Ground state of a quantum tree with eleven Dirichlet ends

The wires are AB, AC, CD, CE, DG, EF, EH, GI, GJ, HK, IL, LM, LN, AO, DO, EO, GO, HO, IO, JO, JO, LO, NO, NO of length 1. On each, the Hamiltonian is −d²/dx². At an end marked O, ψ = 0. At the vertices A to N, ψ is continuous and its outgoing slopes add up to zero. Bound the lowest level λ₁.

Bounds are rounded outwards (lower ones down, upper ones up), and the tabulated energies are rounded up. Gaps come from the printed bounds.

The total length is 24, and cutting AB, EF, HK or LM would isolate a part from O, so rearrangement onto an interval with one free end gives λ₁ ≥ π²/2304 ≥ 0.00428.

The torsion function w solves −w″ = 1. Its vertex values, named after the vertices, obey Σ(own − neighbour's)/ℓ = Σℓ/2, summed over a vertex's wires, of lengths ℓ:

6A − 2B − 2C = 3
−2A + 2B = 1
−2A + 6C − 2D − 2E = 3
−2C + 6D − 2G = 3
−C + 4E − F − H = 2
−2E + 2F = 1
−D + 4G − I − J = 2
−2E + 6H − 2K = 3
−2G + 6I − 2L = 3
−2G + 6J = 3
−2H + 2K = 1
−I + 4L − M − N = 2
−2L + 2M = 1
−2L + 6N = 3

So (A, B, C, D, E, F, G, H, I, J, K, L, M, N) = (966, 1167, 1128, 801, 1014, 1215, 672, 909, 658, 425, 1110, 699, 900, 434)/402.

wire | ℓ | w, with x from the first end | maximum | ∫w | ∫w²
AB | 1 | 161/67 + x − x²/2 | 2.903 at B | 2.7363 | 7.510
AC | 1 | 161/67 + 121x/134 − x²/2 | 2.811 at x = 121/134 | 2.6878 | 7.239
CD | 1 | 188/67 − 21x/67 − x²/2 | 2.806 at C | 2.4826 | 6.220
CE | 1 | 188/67 + 29x/134 − x²/2 | 2.829 at x = 29/134 | 2.7475 | 7.557
DG | 1 | 267/134 + 12x/67 − x²/2 | 2.009 at x = 12/67 | 1.9154 | 3.679
EF | 1 | 169/67 + x − x²/2 | 3.0224 at F | 2.8557 | 8.177
EH | 1 | 169/67 + 16x/67 − x²/2 | 2.551 at x = 16/67 | 2.4751 | 6.133
GI | 1 | 112/67 + 187x/402 − x²/2 | 1.780 at x = 187/402 | 1.7376 | 3.021
GJ | 1 | 112/67 − 23x/201 − x²/2 | 1.672 at G | 1.4478 | 2.129
HK | 1 | 303/134 + x − x²/2 | 2.761 at K | 2.5945 | 6.754
IL | 1 | 329/201 + 121x/201 − x²/2 | 1.818 at x = 121/201 | 1.7711 | 3.139
LM | 1 | 233/134 + x − x²/2 | 2.239 at M | 2.0721 | 4.316
LN | 1 | 233/134 − 32x/201 − x²/2 | 1.739 at L | 1.4925 | 2.265
AO | 1 | 161/67 − 255x/134 − x²/2 | 2.403 at A | 1.2848 | 2.133
DO | 1 | 267/134 − 100x/67 − x²/2 | 1.993 at D | 1.0796 | 1.498
EO | 1 | 169/67 − 271x/134 − x²/2 | 2.522 at E | 1.3445 | 2.339
GO | 1 | 112/67 − 157x/134 − x²/2 | 1.672 at G | 0.9192 | 1.079
HO | 1 | 303/134 − 118x/67 − x²/2 | 2.261 at H | 1.2139 | 1.901
IO | 1 | 329/201 − 457x/402 − x²/2 | 1.637 at I | 0.9017 | 1.038
JO | 1 | 425/402 − 112x/201 − x²/2 | 1.057 at J | 0.6119 | 0.469
JO | 1 | 425/402 − 112x/201 − x²/2 | 1.057 at J | 0.6119 | 0.469
LO | 1 | 233/134 − 83x/67 − x²/2 | 1.739 at L | 0.9527 | 1.161
NO | 1 | 217/201 − 233x/402 − x²/2 | 1.080 at N | 0.6231 | 0.487
NO | 1 | 217/201 − 233x/402 − x²/2 | 1.080 at N | 0.6231 | 0.487

For a positive function, the least value of −w″/w is a lower bound (Barta), so λ₁ ≥ 1/max w ≥ 0.3308. As a trial state, w gives λ₁ ≤ ∫w/∫w² ≈ 39.18/81.20, at most 0.4826.

Grounding one more vertex (ψ = 0 there) gives a lowest level of at most λ₂. The new torsion function peaks at 2.591 for A, 2.818 for B, 11/5 for C, 37/14 for D, 2.311 for E, 2.669 for F, 2.896 for G, 2.693 for H, 2.985 for I, 2.998 for J, 2.805 for K, 3.007 for L, 3.017 for M and 3.019 for N. With C grounded it has A = 1, B = 3/2, D = 59/62, E = 7/5, F = 19/10, G = 42/31, H = 17/10, I = 47/31, J = 59/62, K = 11/5, L = 105/62, M = 68/31, N = 33/31 and peaks at K, so Barta gives λ₂ ≥ 0.454.

With more digits, the energy of w is 39.183/81.200 ≈ 0.48255, and its variance is 24/81.200 − 0.48255² ≈ 0.0627. Temple's inequality needs λ₂ above that energy, so 0.454 is of no use with w. Each further step solves −v″ = w and replaces w by v. The table gives its energy and variance, and Temple's bound both with λ₂ ≥ 0.454 and with λ₂ ≥ 0.687, which an exact count of levels proves.

step | upper | variance | lower, with 0.454 | with 0.687 | smaller gap/upper | time so far
1 | 0.4826 | 0.0627 | no bound | 0.1758 | 64% | <1 ms
2 | 0.44526 | 0.00548 | no bound | 0.4225 | 5.1% | 4 ms
3 | 0.43358 | 0.001922 | 0.3394 | 0.4259 | 1.8% | 7 ms
4 | 0.4292 | 0.000724 | 0.4000 | 0.4263 | 0.68% | 10 ms

With the bound on λ₂ at 1.60 times the last energy, this converges slowly. On a wire of length ℓ, a solution of energy k² is fixed by its end values, which allows an exact count. The number of levels below k² is Σ⌊kℓ/π⌋ plus the number of negative Gaussian pivots of the vertex matrix with diagonal Σ cot kℓ and off-diagonals −1/sin kℓ.

Here every kℓ is below π, so only the pivots count.

k | pivots, A to N | count
0.653 | 3.92, 0.617, 2.46, 2.82, 3.70, 0.574, 4.01, 2.15, 3.21, 3.06, 0.012, 2.81, 0.345, 0.273 | 0
0.6531 | 3.92, 0.616, 2.46, 2.82, 3.69, 0.574, 4.01, 2.14, 3.21, 3.06, 0.011, 2.61, 0.270, −1.09 | 1

The count alone gives 0.42640 ≤ λ₁ ≤ 0.42654.